Ground-state bootstrap of a soft mode with three components

On the whole of ℝ³, with ħ = 1, H = ½(p_x² + p_y² + p_z²) + V and
  V = 0.5(x² + y² + z²) + 0.5(x² + y² + z²)² − 3(x²y² + x²z² + y²z²) + 0.1(x² + y² + z²)³.
Bound the ground energy E₀ on both sides.

Bounds, including derived ones, are rounded outwards (lower ones down, upper ones up). Widths, growth factors and percentages come from the printed numbers, and keep two significant digits.

Expanded, V = 0.1x⁶ + 0.3x⁴y² + 0.3x⁴z² + 0.3x²y⁴ + 0.6x²y²z² + 0.3x²z⁴ + 0.1y⁶ + 0.3y⁴z² + 0.3y²z⁴ + 0.1z⁶ + 0.5x⁴ − 2x²y² − 2x²z² + 0.5y⁴ − 2y²z² + 0.5z⁴ + 0.5x² + 0.5y² + 0.5z². The ground state is invariant under z → −z, y → −y, x → −x, (y, z) → (z, y) and (x, y) → (y, x). The partial derivatives of V are
  V_x = 0.6x⁵ + 1.2x³y² + 1.2x³z² + 0.6xy⁴ + 1.2xy²z² + 0.6xz⁴ + 2x³ − 4xy² − 4xz² + x
  V_y = 0.6x⁴y + 1.2x²y³ + 1.2x²yz² + 0.6y⁵ + 1.2y³z² + 0.6yz⁴ − 4x²y + 2y³ − 4yz² + y
  V_z = 0.6x⁴z + 1.2x²y²z + 1.2x²z³ + 0.6y⁴z + 1.2y²z³ + 0.6z⁵ − 4x²z − 4y²z + 2z³ + z
Stationarity, ⟨[H, O]⟩ = 0, gives
  O = xp_x: ⟨p_x²⟩ = 0.6⟨x⁶⟩ + 1.2⟨x⁴y²⟩ + 1.2⟨x⁴z²⟩ + 0.6⟨x²y⁴⟩ + 1.2⟨x²y²z²⟩ + 0.6⟨x²z⁴⟩ + 2⟨x⁴⟩ − 4⟨x²y²⟩ − 4⟨x²z²⟩ + ⟨x²⟩
So E₀ = ⟨ε⟩, with ε = 0.4x⁶ + 1.2x⁴y² + 1.2x⁴z² + 1.2x²y⁴ + 2.4x²y²z² + 1.2x²z⁴ + 0.4y⁶ + 1.2y⁴z² + 1.2y²z⁴ + 0.4z⁶ + 1.5x⁴ − 6x²y² − 6x²z² + 1.5y⁴ − 6y²z² + 1.5z⁴ + x² + y² + z².

Every state has ⟨O†O⟩ ≥ 0, and the ground state also has ⟨O†[H, O]⟩ ≥ 0, as O cannot lower its energy. For O = ∂_x + W, with a polynomial W, these are ⟨P⟩ ≥ 0 and ⟨N⟩ ≥ 0, where
  P = xV_x + W² − W_x, N = ½V_xx − 2WV_x + 0.5|∇W|², and likewise in the other variables.

From below:
  O = ∂_x + 0.9x + 0.4x³ − 0.4xy² − 0.4xz²: P₁ = 0.76x⁶ + 0.88x⁴y² + 0.88x⁴z² + 0.76x²y⁴ + 1.52x²y²z² + 0.76x²z⁴ + 2.72x⁴ − 4.72x²y² − 4.72x²z² + 0.61x² + 0.4y² + 0.4z² − 0.9
  O = ∂_y + 0.9y − 0.4x²y + 0.4y³ − 0.4yz²: P₂ = 0.76x⁴y² + 0.88x²y⁴ + 1.52x²y²z² + 0.76y⁶ + 0.88y⁴z² + 0.76y²z⁴ − 4.72x²y² + 2.72y⁴ − 4.72y²z² + 0.4x² + 0.61y² + 0.4z² − 0.9
  O = ∂_z + 0.9z − 0.4x²z − 0.4y²z + 0.4z³: P₃ = 0.76x⁴z² + 1.52x²y²z² + 0.88x²z⁴ + 0.76y⁴z² + 0.88y²z⁴ + 0.76z⁶ − 4.72x²z² − 4.72y²z² + 2.72z⁴ + 0.4x² + 0.4y² + 0.61z² − 0.9
  ε − 0.5P₁ − 0.5P₂ − 0.5P₃ = 0.02x⁶ + 0.38x⁴y² + 0.38x⁴z² + 0.38x²y⁴ + 0.12x²y²z² + 0.38x²z⁴ + 0.02y⁶ + 0.38y⁴z² + 0.38y²z⁴ + 0.02z⁶ + 0.14x⁴ − 1.28x²y² − 1.28x²z² + 0.14y⁴ − 1.28y²z² + 0.14z⁴ + 0.295x² + 0.295y² + 0.295z² + 1.35
This equals 1.1 + Σ vᵀGv, where the positive pivots of G's Gaussian elimination show that it is a sum of squares:
  v = (x², 1), G = [0.364, −0.2875; −0.2875, 0.25], pivots ≈ 0.36, 0.023
  v = (xz², xy², x³, x), G = [0.4478, 0.144, 0.0625, −0.506; 0.144, 0.4478, 0.0625, −0.506; 0.0625, 0.0625, 0.02, −0.112; −0.506, −0.506, −0.112, 0.87], pivots ≈ 0.45, 0.40, 0.0068, 8.6×10⁻⁴
  v = (yz², y³, x²y, y), G = [0.5344, −0.077, −0.042, −0.32; −0.077, 0.02, −0.0339, 0.07; −0.042, −0.0339, 0.255, −0.134; −0.32, 0.07, −0.134, 0.295], pivots ≈ 0.53, 0.0089, 0.072, 0.0020
  v = (z³, y²z, x²z, z), G = [0.02, −0.0772, −0.0339, 0.07; −0.0772, 0.534, −0.042, −0.32; −0.0339, −0.042, 0.255, −0.134; 0.07, −0.32, −0.134, 0.295], pivots ≈ 0.020, 0.24, 0.071, 0.0016
Hence E₀ ≥ 1.1.

From above:
  O = ∂_x + 3.6x: N₄ = −4.32x⁶ − 8.64x⁴y² − 8.64x⁴z² − 4.32x²y⁴ − 8.64x²y²z² − 4.32x²z⁴ − 12.9x⁴ + 30.6x²y² + 30.6x²z² + 0.3y⁴ + 0.6y²z² + 0.3z⁴ − 4.2x² − 2y² − 2z² + 6.98
  O = ∂_y + 3.6y: N₅ = −4.32x⁴y² − 8.64x²y⁴ − 8.64x²y²z² − 4.32y⁶ − 8.64y⁴z² − 4.32y²z⁴ + 0.3x⁴ + 30.6x²y² + 0.6x²z² − 12.9y⁴ + 30.6y²z² + 0.3z⁴ − 2x² − 4.2y² − 2z² + 6.98
  O = ∂_z + 3.6z: N₆ = −4.32x⁴z² − 8.64x²y²z² − 8.64x²z⁴ − 4.32y⁴z² − 8.64y²z⁴ − 4.32z⁶ + 0.3x⁴ + 0.6x²y² + 30.6x²z² + 0.3y⁴ + 30.6y²z² − 12.9z⁴ − 2x² − 2y² − 4.2z² + 6.98
  −ε − 0.11N₄ − 0.11N₅ − 0.11N₆ = 0.0752x⁶ + 0.2256x⁴y² + 0.2256x⁴z² + 0.2256x²y⁴ + 0.4512x²y²z² + 0.2256x²z⁴ + 0.0752y⁶ + 0.2256y⁴z² + 0.2256y²z⁴ + 0.0752z⁶ − 0.147x⁴ − 0.798x²y² − 0.798x²z² − 0.147y⁴ − 0.798y²z² − 0.147z⁴ − 0.098x² − 0.098y² − 0.098z² − 2.3034
This equals −3.5 + Σ vᵀGv:
  v = (z², y², x², 1), G = [0.249, −0.044, 0.111, −0.341; −0.044, 0.063, 0.111, −0.124; 0.111, 0.111, 0.405, −0.639; −0.341, −0.124, −0.639, 1.1966], pivots ≈ 0.25, 0.055, 0.047, 0.059
  v = (xy² + xz², x³, x), G = [0.2256, 0.1128, −0.51; 0.1128, 0.0752, −0.276; −0.51, −0.276, 1.18], pivots ≈ 0.23, 0.019, 0.0036
  v = (y³, y), G = [0.0752, −0.105; −0.105, 0.15], pivots ≈ 0.075, 0.0034
  v = (z³, y²z, z), G = [0.0752, 0.1128, −0.198; 0.1128, 0.2256, −0.355; −0.198, −0.355, 0.584], pivots ≈ 0.075, 0.056, 0.0030
Hence E₀ ≤ 3.5.

Give weight 1 to x, y and z and weight 3 to each momentum. Both conditions, for all O up to a total weight, and stationarity, for products of two such O, form a semidefinite program in the moments. Its least and greatest ⟨H⟩ bound E₀, and its duals are checked exactly. The width between the bounds is relative to the zero-point energy, E₀ − min V ≈ 2.06.

constraints | free moments | lower | upper | width | seconds
⟨V⟩ with position moments only | 6 | −0.3269 | none | — | 0.05
weight 3, without ⟨O†[H, O]⟩ ≥ 0 | 6 | 1.23 | none | — | 0.09
weight 3 (23 operators) | 8 | 1.23 | 3.15 | 0.93 | 0.1
weight 4 (47 operators) | 16 | 1.635 | 2.14 | 0.25 | 0.2
weight 5 (86 operators) | 26 | 1.7258 | 1.772 | 0.022 | 0.6
weight 6 (150 operators) | 40 | 1.72971 | 1.7332 | 0.0017 | 1
weight 7 (249 operators) | 61 | 1.7301278 | 1.730179 | 2.5×10⁻⁵ | 3
weight 8 (393 operators) | 88 | 1.73013415 | 1.73013588 | 8.4×10⁻⁷ | 9
weight 9 (602 operators) | 123 | 1.73013492 | 1.73013495 | 1.5×10⁻⁸ | 36

Trial states give E₀ ≤ 1.745 (Hartree product) and E₀ ≤ 1.73013537 (24 oscillator states a variable). The bootstrap's upper bound passes the first at weight 6.

With constraints left out at weight 6, each bound's distance from the opposite end of the best interval, [1.73013492, 1.73013495], grows by the factor in brackets:

restriction | lower | upper
momenta appear in no product | 1.709 (×50) | 2.89 (×380)
no product of two momenta | 1.72927 (×2.0) | 1.7360 (×1.9)
no O above weight 3 mixes three variables | 1.72938 (×1.8) | 1.7391 (×2.9)
⟨O†O⟩ only without momenta | 1.32 (×970) | 2.24 (×170)
⟨O†[H, O]⟩ ≥ 0 only to weight 5, stationarity kept | 1.7286 (×3.6) | 1.747 (×5.5)

The same constraints bound other means. The further columns are uncertified.

mean of | certified at weight 6 | a loose optimum at weight 3, without ⟨O†[H, O]⟩ ≥ 0 | Hartree product state
x² | [0.3639, 0.3663] | 0.75 | 0.36
x²y² | [0.1431, 0.1450] | 0.57 | 0.13
x⁴ | [0.3376, 0.3397] | 0.57 | 0.33
p_x² | [0.7416, 0.7435] | 0.67 | 0.74

The variance of x is at least 0.363, so the dipole sum rule makes its polarizability at least 4 × 0.363² ≥ 0.527. A Gaussian with variances 0.32, 0.32 and 0.32 gives E₀ ≤ 1.843, above the best upper bound by 5.5% of the zero-point energy. The harmonic approximation min V + ½Σω, with min V ≈ −0.327 and ω ≈ 2.62, 3.30, 3.30, gives 4.283, which is provably too high.